The ground-state spin of Cr₁₅ as a triangle between two hexagons

All 15 sites are Cr³⁺ (s = 3/2). H = Σ J Sᵢ·Sⱼ over 24 bonds (model values, cm⁻¹):
J = 20 on 2–13, 4–14, 6–15, 8–13, 10–14, 12–15
J = 16 on 1–3, 1–5, 3–5, 7–9, 7–11, 9–11
J = 12 on 1–6, 2–3, 4–5, 7–12, 8–9, 10–11
J = 8 on 1–2, 3–4, 5–6, 7–8, 9–10, 11–12
Without diagonalizing, which total spin from 1/2 to 45/2 has the least energy E(S)? M is the total Sᶻ.

Bounds are rounded outwards (lower ones down, upper ones up) unless marked “about”. Differences and the percentage come from the printed bounds.

Lieb–Mattis fails on the loop 1–2–3–1, with its 3 antiferromagnetic bonds. A best collinear state turns 3, 4, 6, 9, 10, 12, 13 down and frustrates 1–2, 1–5, 3–4, 7–8, 7–11, 9–10, for an energy −756 + 2×144 = −468 and |M| = 3/2. A matrix-product state certifies E(1/2) ≤ −665.01. Any sector with a lower bound above that is out.

Split H − 44M into solvable pieces, whose minima add up to a lower bound. S(A) sums the spins on the sites A, and a ⊗ b → c gives the sizes of two spins and of their sum. M′ is a piece's own M:
  4 S₁·S₆ − 8M′ is least at 3/2 ⊗ 3/2 → 1: 4×(−2.75) − 8×1 = −19; likewise S₂·S₃, S₄·S₅, S₇·S₁₂, S₈·S₉ and S₁₀·S₁₁
  18.4 S₂·S₁₃ − 20M′ is least at 3/2 ⊗ 3/2 → 1: 18.4×(−2.75) − 20×1 = −70.6; likewise S₄·S₁₄, S₆·S₁₅, S₈·S₁₃, S₁₀·S₁₄ and S₁₂·S₁₅
  1.6 S₁₃·S(2,8) − 4M′ is least at 3/2 ⊗ 3 → 3/2: 1.6×(−6) − 4×(3/2) = −15.6; likewise S₁₄·S(4,10) and S₁₅·S(6,12)
  4 S(1,2,3)² − 12M′ is least at spin 1/2: 4×0.75 − 12×(1/2) = −3; likewise S(1,5,6)², S(3,4,5)², S(7,8,9)², S(7,11,12)² and S(9,10,11)²
  4 S(1,3,5)² − 12M′ is least at spin 1/2: 4×0.75 − 12×(1/2) = −3; likewise S(7,9,11)²
Bonds in several pieces get their full J: 2×8 = 16 on 1–3; 8 + 4 = 12 on 1–6; 18.4 + 1.6 = 20 on 2–13 (and bonds equivalent by symmetry). The pieces' fields total 3×12 + 8 = 44 on 1, 3, 5, 7, 9, 11; 20 + 12 + 8 + 4 = 44 on 2, 4, 6, 8, 10, 12; 2×20 + 4 = 44 on 13, 14, 15. Subtract the squares' s(s+1) terms, 360. The sum is −6×19 − 6×70.6 − 3×15.6 − 6×3 − 2×3 − 360 = −968.4, so at M = S, E(S) ≥ −968.4 + 44S. That reaches −665.01 at S ≈ 6.90, and excludes S ≥ 15/2.

A moment bound minimizes ⟨H⟩ requiring only ⟨O†O⟩ ≥ 0 for spin polynomials O of a given degree (at degree 3, scalars and vectors on connected sites), and that S² acts as S(S+1) in the moments used. Optimality adds two facts about a sector's lowest state: ⟨[H, Sᵢ·Sⱼ×Sₖ]⟩ = 0, and ⟨[O, [H, O]]⟩ ≥ 0 for O = Σ c Sᵢ·Sⱼ. Certified bounds on E(S) (costs are for S = 1/2), with a dash where one wasn't run:
S | multiplets | degree 1 (19 moments, <0.1 s) ≥ | degree 2 (962, 3 s) ≥ | + optimality (962, 5 s) ≥ | + degree 3 (3244, 21 s) ≥ | trial ≤
1/2 | 4,833,010 | −866.40 | −676.82 | −674.89 | −670.09 | −665.01
3/2 | 8,976,188 | −859.42 | −670.64 | −668.55 | −663.54 | −656.96
5/2 | 1.2×10⁷ | −847.60 | −658.98 | – | – | –
7/2 | 1.3×10⁷ | −830.77 | −641.40 | – | – | –
9/2 | 1.3×10⁷ | −808.82 | −617.73 | – | – | –
11/2 | 1.2×10⁷ | −781.71 | −587.97 | – | – | –
13/2 | 1.0×10⁷ | −749.42 | −552.25 | – | – | –
The spins not listed are already excluded.

Degree 1 removes none; degree 2 removes S = 5/2 to 13/2; optimality removes none; degree 3 removes S = 3/2. E(1/2) is enclosed to 5.08 cm⁻¹ (0.76% of 665.01). So the ground state has S = 1/2, and not the collinear 3/2. The lowest level of another spin lies between −663.54 + 665.01 = 1.47 and −656.96 + 670.09 = 13.13 cm⁻¹ higher. In H − hM, no higher spin crosses before h = 1.47 cm⁻¹, about 1.6 T at g = 2 (0.9337 cm⁻¹ per tesla).

Uncertified, symmetrized ⟨Sᵢ·Sⱼ⟩ at S = 1/2 in the last relaxation (trial state in brackets), for one bond of each symmetry class: −0.35 (−0.34) on 1–2, −1.50 (−1.50) on 1–3, −2.19 (−2.14) on 1–6, −2.93 (−2.92) on 2–13.